Temple's bound with a proved gap for a 15-site piece of the square lattice in the Hubbard model

The sites, with one orbital each, lie on a square grid:

         1
 2   3   4   5   6
 7   8   9      10
11  12  13  14  15

The 19 nearest-neighbour bonds are 2–3–4–5–6, 7–8–9, 11–12–13–14–15, 1–4, 2–7, 3–8, 4–9, 6–10, 7–11, 8–12, 9–13 and 10–15. The Hamiltonian is H = −t Σ hᵢⱼ + U Σ nᵢ↑nᵢ↓, where hᵢⱼ = Σσ (c†ᵢσ cⱼσ + h.c.) hops along a bond. Here t = 1 and U = 4, so energies are in units of t.

With four electrons and total spin 1, this finite lattice model has 5,460 multiplets, with energies E₀ ≤ E₁ ≤ …. We bound E₀ from both sides, using only products of the Hamiltonian with vectors.

Bounds are rounded outwards: lower ones (including Temple's ρ) down, and upper ones (the mean energies) up. Differences and percentages come from the printed numbers.

Temple's inequality says that a state with mean energy m and variance σ² gives E₀ ≥ m − σ²/(ρ − m), provided that m < ρ ≤ E₁. It follows from ⟨(H − E₀)(H − ρ)⟩ ≥ 0. A Ritz value for E₁ is an upper bound, so it can't serve as ρ. But the repulsion is positive, so no level Eⱼ falls as U grows, and at U = 0 all are known. The one-electron levels are ±2.9202, ±1.9319, ±1.8115, ±1.4573, ±1, ±0.5176, ±0.2594 and 0. Listing their occupations from the lowest up, the free triplets begin:

level | occupations | energy
E₀ | 211 | −9.5838
E₁ | 2101 | −9.2296
E₂ | 2011 | −9.1092
E₃ | 21001 | −8.7723
E₄ | 20101 | −8.6519
E₅ | 121 | −8.5955

The free E₁ gives ρ = −9.230, but at U = 4 the best trial state has m = −9.058885, which is above it. So start from E₃ ≥ −8.773 and raise U in steps, with the start and the steps planned from the numerical low spectrum up to the final U. Eⱼ ≥ x means that at most j levels lie below x, so finding i of them in a window under x leaves at most j − i below the window, there and at all larger U. Residuals verify each value to 10⁻⁴ (0.07 s in all, without the planning).

U | known | eigenvalues found below that | conclusion
1.85 | E₃ ≥ −8.773 | −8.7805 | E₂ ≥ −8.781
3 | E₂ ≥ −8.781 | −8.7869 | E₁ ≥ −8.787

So ρ = −8.787 is valid at U = 4, whereas such a chain from E₂ is estimated to end near −9.12. The trial states are Lanczos vectors grown from the free ground triplet, which has Σ⟨nᵢ↑nᵢ↓⟩ = 0.00111 + 0.00579 + 0.02637 + 0.04055 + 0.00355 + 0.00050 + 0.01893 + 0.05292 + 0.02018 + 0.00023 + 0.00650 + 0.02527 + 0.01972 + 0.00294 + 0.00055 = 0.22511, and so m ≈ −9.5838 + 4×0.22511. The tridiagonal matrix begins with −8.68, 0.13, −2.21, −2.06, −1.62 on its diagonal and 1.67, 2.69, 3.28, 3.68 beside it. Lehmann's bound is Temple's for the vector of the same Krylov space that makes it highest. Widths are shares of the 0.376 that m gains in all.

Lanczos steps | m ≥ E₀ | σ² | ρ − m | Temple | width | Lehmann | width
0 | −8.683 | 2.79 | −0.104 | no bound | – | no bound | –
1 | −8.989 | 0.234 | 0.202 | −10.15 | 309% | −10.07 | 288%
2 | −9.028 | 0.0678 | 0.241 | −9.31 | 75% | −9.25 | 59%
3 | −9.040 | 0.0334 | 0.253 | −9.18 | 37% | −9.120 | 21%
4 | −9.0478 | 0.0199 | 0.2608 | −9.125 | 21% | −9.085 | 9.9%
6 | −9.055 | 0.00925 | 0.268 | −9.090 | 9.3% | −9.068 | 3.5%
8 | −9.0579 | 0.00287 | 0.2709 | −9.069 | 3.0% | −9.0618 | 1.0%
10 | −9.0586 | 0.000879 | 0.2716 | −9.0619 | 0.88% | −9.0599 | 0.35%
12 | −9.058807 | 0.000250 | 0.271807 | −9.05973 | 0.25% | −9.05917 | 0.097%
15 | −9.058870 | 0.000044 | 0.271870 | −9.05904 | 0.045% | −9.058928 | 0.015%
20 | −9.058885 | 0.0000030 | 0.271885 | −9.058897 | 0.0032% | −9.058889 | 0.0011%

Taking E₀ ≈ −9.058885, after three steps the upper bound is off by 0.019 and Temple's by 0.12. The inequality allows the admixed states to sit at ρ, 0.272 above E₀, while their typical excitation energy σ²/(m − E₀) is 0.0334/0.019 ≈ 1.8. The numerical E₁ ≈ −8.708 in place of ρ would narrow Temple's last bracket by a factor of 1.29. Temple's last bound is −9.058897, and Lehmann's best gives −9.058889 ≤ E₀ ≤ −9.058885. This triplet is nondegenerate, with the next at least 0.271885 higher.